Is there a gap in a qutrit chain with the move 12 ↔ 20?

Each site of an infinite chain has the states |0⟩, |1⟩, |2⟩, and H = Σhᵢ, where hᵢ acts on 2 consecutive sites as P₁ + P₂, with orthogonal projectors on
P₁: 3|12⟩ − |20⟩
P₂: the span of |02⟩, |10⟩, |22⟩
Bound Δ, the infimum of the positive spectrum over all finite defects and domain walls between zero-energy states.

All bounds are rounded outwards (lower ones down, upper ones up). The percentage after “at least” comes from the printed bounds, and is rounded down.

The moves conserve the count N(2). Up to period 3, the repeating patterns on which no term acts are 0 and 1.

Upper bounds. H maps a finite defect in such patterns only to other shapes and positions of it, and any positive level among these is at least Δ (z is the Bloch phase per step, tried at ±1). A search of hundreds of defects for low levels gave these examples:
- …111 000… cannot move. On it H = 1.
- …000 12 111… and …000 20 111… form a closed class, which stays in place. On it 10H = [[9,−3], [−3,11]]. Here the lowest level is (10 − √10)/10 ≤ 0.6838.
- …111 2 000… only hops, in steps of 1. On it 10H = 10 − 3z − 3z⁻¹. At z = 1 this is 2/5.

On 3 sites, h₁+h₂ splits the strings on which it acts into connected classes:
002 (and 7 more with this spectrum): 1
012 020 (and 1 more with this spectrum): [[9,−3], [−3,11]]/10, characteristic polynomial 10x² − 20x + 9, eigenvalues (10 − √10)/10, (10 + √10)/10
022 (and 2 more with this spectrum): 2
112 120 200: [[9,−3,0], [−3,10,−3], [0,−3,1]]/10, eigenvalues 0, 7/10, 13/10
121 201: [[9,−3], [−3,1]]/10, eigenvalues 0, 1
122 202: [[19,−3], [−3,11]]/10, eigenvalues 1, 2

Lower bounds. Let εₘ be the least nonzero level of m consecutive terms with open ends. Terms more than 1 apart commute, so their products are ≥ 0, and ‖h‖ ≤ 1. Squaring the block and adding its translates, as Knabe did, then gives Δ ≥ (mεₘ − 1)/(m − 1). A semidefinite program also finds a γ for which H² − γH splits into positive m-term pieces and positive distant products, so Δ ≥ γ.
m | largest matrix | εₘ ≥ | in the class of | Knabe | unknowns in the program | γ | seconds
2 | 3 | 0.6837 | 012 | 0.3674 | 4 | 0.399999 | 0.06
3 | 4 | 0.5641 | 0112 | 0.346 | – | not run | 0.02
4 | 6 | 0.5070 | 01112 | 0.342 | – | not run | 0.07
5 | 9 | 0.4754 | 011112 | 0.344 | – | not run | 0.2
6 | 12 | 0.4560 | 0111112 | 0.3472 | – | not run | 0.4

A short certificate, checked exactly, is M = {h₁,h₂} + ΣᵢΣ_P aᵢ(P) Pᵢ ≥ 0, where h = ΣP:
projector | a₁, a₂ | 1 − Σa
P₁ | 3/10, 3/10 | 2/5
P₂ | 1/2, 1/10 | 2/5
The anticommutators have total weight 1 at distance 1, as in H², and farther terms commute and have products ≥ 0. So the translates of M add up to at most H² − (2/5)H, and Δ ≥ 2/5. On each class of connected states on which a term acts, M is
002 (and 3 more with this spectrum): 1/10
012 020 (and 1 more with this spectrum): [[27,−39], [−39,73]]/100, characteristic polynomial 200x² − 200x + 9, eigenvalues (10 − √82)/20, (10 + √82)/20
021 (and 3 more with this spectrum): 1/2
022 (and 2 more with this spectrum): 13/5
112 120 200: [[27,−36,9], [−36,48,−12], [9,−12,3]]/100, eigenvalues 0 (×2), 39/50
121 201: [[27,−9], [−9,3]]/100, eigenvalues 0, 3/10
122 202: [[217,−69], [−69,33]]/100, eigenvalues 1/10, 12/5

The certificate meets the last defect's level, so Δ = 2/5 exactly. The level ε₆ exceeds Δ by at least 14%.